3-state Potts model on the tetragonal lattice of chains, with J₁, J₂, J₃, J₃′ and J₄

The infinite tetragonal lattice of chains consists of the integer points (x, y, z), with metric R² = 3x² + 3y² + z². Each site has one of 3 colours s, and H = Σ J δ(sᵢ, sⱼ), counting each pair once, with couplings labelled by symmetry class.

class | R² | example | pairs per site
1 | 1 | (0,0,0) to (0,0,1) | 1
2 | 3 | (0,0,0) to (1,0,0) | 2
3 | 4 | (0,0,0) to (1,0,1), Δz = ±1 | 4
3′ | 4 | (0,0,0) to (0,0,2), Δz = ±2 | 1
4 | 6 | (0,0,0) to (1,1,0) | 2

Bound the ground-state energy per site, E₀, for (J₁, J₂, J₃, J₃′, J₄) = (1, 1, 1, 1, 1), (4, 4, 2, 1, 4), (10, 10, 9, 4, 8) and (10, 2, 1, 5, 3).

With spatial averages P = ⟨δ(sᵢ, sⱼ)⟩, the energy per site is E = J₁P₁ + 2J₂P₂ + 4J₃P₃ + J₃′P₃′ + 2J₄P₄. An inequality that holds in every state of a small cluster can be averaged over all the cluster's symmetry images. That makes it a linear constraint on these moments in any configuration, periodic or not. Below, a, b, c, … are the values on a cluster's sites, in order, and brackets give the classes of their pairs. Each step adds a constraint that the last optimum violates, and minimizes E again. The steps were picked from a wider search, with the final certificate known.

For (1, 1, 1, 1, 1), E = P₁ + 2P₂ + 4P₃ + P₃′ + 2P₄. Term by term, E ≥ 0 at the moments (P₁, P₂, P₃, P₃′, P₄) = (0, 0, 0, 0, 0).
On the tetrahedron a (0,0,−1), b (1,0,0), c (0,1,0), d (0,0,1) [ab, ac, bd, cd in class 3; ad in 3′; bc in 4], unit weights give ⟨Σ N²⟩ = 4 + 8P₃ + 2P₃′ + 2P₄ ≥ 4+1+1, or L₁ = −1 + 4P₃ + P₃′ + P₄ ≥ 0. Here N is the total weight of the sites of one colour, and 3 integers with a given sum have the least Σ N² when as equal as possible. It was −1 at the last optimum; now linear programming gives E ≥ 1 at (0, 0, 0, 1, 0).
On the square a (0,0,0), b (1,0,0), c (0,1,0), d (1,1,0) [ab, ac, bd, cd in 2; ad, bc in 4], unit weights give ⟨Σ N²⟩ = 4 + 8P₂ + 4P₄ ≥ 4+1+1, or L₂ = −1 + 4P₂ + 2P₄ ≥ 0. It was −1; now E ≥ 3/2 at (0, 0, 0, 1/2, 1/2).
On a (0,0,−1), b (0,0,0), c (1,0,0), d (0,0,1) [ab, bd in 1; bc in 2; ac, cd in 3; ad in 3′], unit weights give ⟨Σ N²⟩ = 4 + 4P₁ + 2P₂ + 4P₃ + 2P₃′ ≥ 4+1+1, or L₃ = −1 + 2P₁ + P₂ + 2P₃ + P₃′ ≥ 0. It was −1/2, but (0, 1/6, 0, 5/6, 1/6) still reaches 3/2.
On the tetrahedron a (0,0,0), b (1,1,0), c (1,0,1), d (0,1,1) [ac, ad, bc, bd in 3; ab, cd in 4], unit weights give ⟨Σ N²⟩ = 4 + 8P₃ + 4P₄ ≥ 4+1+1, or L₄ = −1 + 4P₃ + 2P₄ ≥ 0. It was −2/3; now E ≥ 13/8 at (1/8, 1/4, 1/4, 0, 0).
On a (0,0,−1), b (0,0,0), c (1,0,0), d (0,1,0), e (0,0,1) [ab, be in 1; bc, bd in 2; ac, ad, ce, de in 3; ae in 3′; cd in 4], unit weights give ⟨Σ N²⟩ = 5 + 4P₁ + 4P₂ + 8P₃ + 2P₃′ + 2P₄ ≥ 4+4+1, or L₅ = −2 + 2P₁ + 2P₂ + 4P₃ + P₃′ + P₄ ≥ 0. It was −1/4; now E ≥ 7/4 at (1/4, 1/4, 1/4, 0, 0).
The certificate is E − 7/4 = (1/2)L₁ + (1/4)L₂ + (1/2)L₅ + (1/2)P₄, in which no term is negative. From above, a search of periodic cells suggests colour 1 at (0,0,0), (0,1,1), (1,1,1), (1,0,2); colour 2 at (0,1,0), (1,1,0), (0,0,1), (0,0,2); otherwise colour 3, with periods (2,0,0), (1,0,3), (0,2,0) (12-site cell). Per cell 3 of 12, 6 of 24, 12 of 48, 0 of 12 and 0 of 24 pairs are alike, which matches the optimum, so E₀ = 7/4.
Relative to the ordering energy (a uniformly random configuration’s energy minus this one’s), 10/3 − 7/4 = 19/12, the gap went 111%, 47%, 16%, 16%, 7.9%, 0, and dropping one constraint reopens it to 16% (L₂) or 7.9% (L₅). Dropping just L₁ costs nothing. For general couplings the multipliers are (2J₃′ − J₁)/2 on L₁, (2J₂ − J₁)/4 on L₂, J₃ − J₃′ on L₄, J₁/2 on L₅ and (J₁ − 2J₂ − 4J₃ + 2J₃′ + 4J₄)/2 on P₄. Varying J₃ alone, the proof holds for 1 ≤ J₃ ≤ 5/4.

For (4, 4, 2, 1, 4), E = 4P₁ + 8P₂ + 8P₃ + P₃′ + 8P₄. With L₁ to L₅, E ≥ 9/2 at (0, 1/4, 1/4, 1/2, 0).
The certificate is E − 9/2 = (3/2)L₂ + L₄ + L₅ + 2P₁ + 2P₄. Take colour 1 at (0,1,−1), (0,0,0), (1,0,0), (1,1,1), (0,0,2), (1,0,3), (1,1,3), (0,1,4); colour 2 at (0,0,−1), (1,1,0), (0,0,1), (0,1,1), (1,0,2), (0,1,3), (0,0,4), (1,0,4); otherwise colour 3, with periods (2,0,0), (0,2,0), (1,1,6) (24-site cell). Per cell 0 of 24, 12 of 48, 24 of 96, 12 of 24 and 0 of 48 pairs are alike, which matches the optimum, so E₀ = 9/2.
Relative to the ordering energy, 29/3 − 9/2 = 31/6, dropping one constraint reopens the gap to 29% (L₂), 9.7% (L₄) or 4.8% (L₅). As P₃′ = 1/2 − (1/2)L₂ − L₄ + L₅ − 2P₁ + 2P₄, any configuration within ε of E₀ has 1/2 − ε ≤ P₃′ ≤ 1/2 + ε.

For (10, 10, 9, 4, 8), E = 10P₁ + 20P₂ + 36P₃ + 4P₃′ + 16P₄. With L₁ to L₅, E ≥ 29/2 at (1/4, 0, 0, 1, 1/2).
On the rectangle a (0,0,0), b (1,0,0), c (0,0,1), d (1,0,1) [ac, bd in 1; ab, cd in 2; ad, bc in 3], unit weights give ⟨Σ N²⟩ = 4 + 4P₁ + 4P₂ + 4P₃ ≥ 4+1+1, or L₆ = −1 + 2P₁ + 2P₂ + 2P₃ ≥ 0. It was −1/2; now E ≥ 15 at (1/2, 0, 0, 1/2, 1/2).
On a (0,0,−1), b (0,0,0), c (1,0,0), d (0,1,0), e (0,0,1), with [ab] for δ(a, b), add these lines, whose means follow the arrows:
  [ab] + [be] → 2P₁
  2([bc] + [bd]) → 4P₂
  2([ac] + [ad] + [ce] + [de]) → 8P₃
  [ae] → P₃′
  2[cd] → 2P₄
Over 3⁵ states the least sum is 3, so L₇ = −3 + 2P₁ + 4P₂ + 8P₃ + P₃′ + 2P₄ ≥ 0. It was −1/2; now E ≥ 31/2 at (1/4, 1/8, 1/8, 1/2, 1/4).
The certificate is E − 31/2 = 2L₂ + (7/2)L₄ + 3L₅ + L₆ + L₇. Take colour 1 where 5x + 6y − z ≡ 0, 1, 3, 10 mod 12; colour 2 for 2, 4, 5, 7; otherwise colour 3 (12-site cell). Per cell 3 of 12, 3 of 24, 6 of 48, 6 of 12 and 6 of 24 pairs are alike, which matches the optimum, so E₀ = 31/2.
Relative to the ordering energy, 86/3 − 31/2 = 79/6, the gap went 7.6%, 3.8%, 0, and dropping one constraint reopens it to 15% (L₂), 14% (L₄), 6.8% (L₅), 3.8% (L₆) or 3.8% (L₇). The simpler choice of colour 1 where x + 3y + 2z ≡ 0, 1 mod 6; colour 2 for 2, 4; otherwise colour 3 (6-site cell) has moments (1/3, 1/12, 1/8, 1/3, 1/3), so the certificate's nonzero terms are L₄ = 1/6 and L₆ = 1/12, and it lies (7/2)·(1/6) + 1/12 = 2/3 above the lower bound.

For (10, 2, 1, 5, 3), E = 10P₁ + 4P₂ + 4P₃ + 5P₃′ + 6P₄. With L₁ to L₇, E ≥ 5/2 at (0, 1/4, 3/8, 0, 0).
The certificate is E − 5/2 = (1/2)L₂ + L₅ + 8P₁ + 4P₃′ + 4P₄. Take colour 1 where x + 3y + 2z ≡ 0, 1 mod 6; colour 2 for 2, 3; otherwise colour 3 (6-site cell). Per cell 0 of 6, 3 of 12, 9 of 24, 0 of 6 and 0 of 12 pairs are alike, which matches the optimum, so E₀ = 5/2.
Relative to the ordering energy, 29/3 − 5/2 = 43/6, dropping one constraint reopens the gap to 7.0% (L₂). Dropping just L₅ costs nothing. For general couplings the multipliers are (J₂ − J₃)/2 on L₂, J₃ on L₅, J₁ − 2J₃ on P₁, J₃′ − J₃ on P₃′ and 2J₄ − J₂ on P₄. Varying J₃′ alone, the proof holds for J₃′ ≥ 1. Below 1 the structure is beaten by colour 1 at (0,1,−1), (0,0,0), (1,0,0), (1,1,1), (0,0,2), (1,0,3), (1,1,3), (0,1,4); colour 2 at (0,0,−1), (1,1,0), (0,0,1), (0,1,1), (1,0,2), (0,1,3), (0,0,4), (1,0,4); otherwise colour 3, with periods (2,0,0), (0,2,0), (1,1,6) (24-site cell), with moments (0, 1/4, 1/4, 1/2, 0).

The searches whose results were kept took 0.4 s.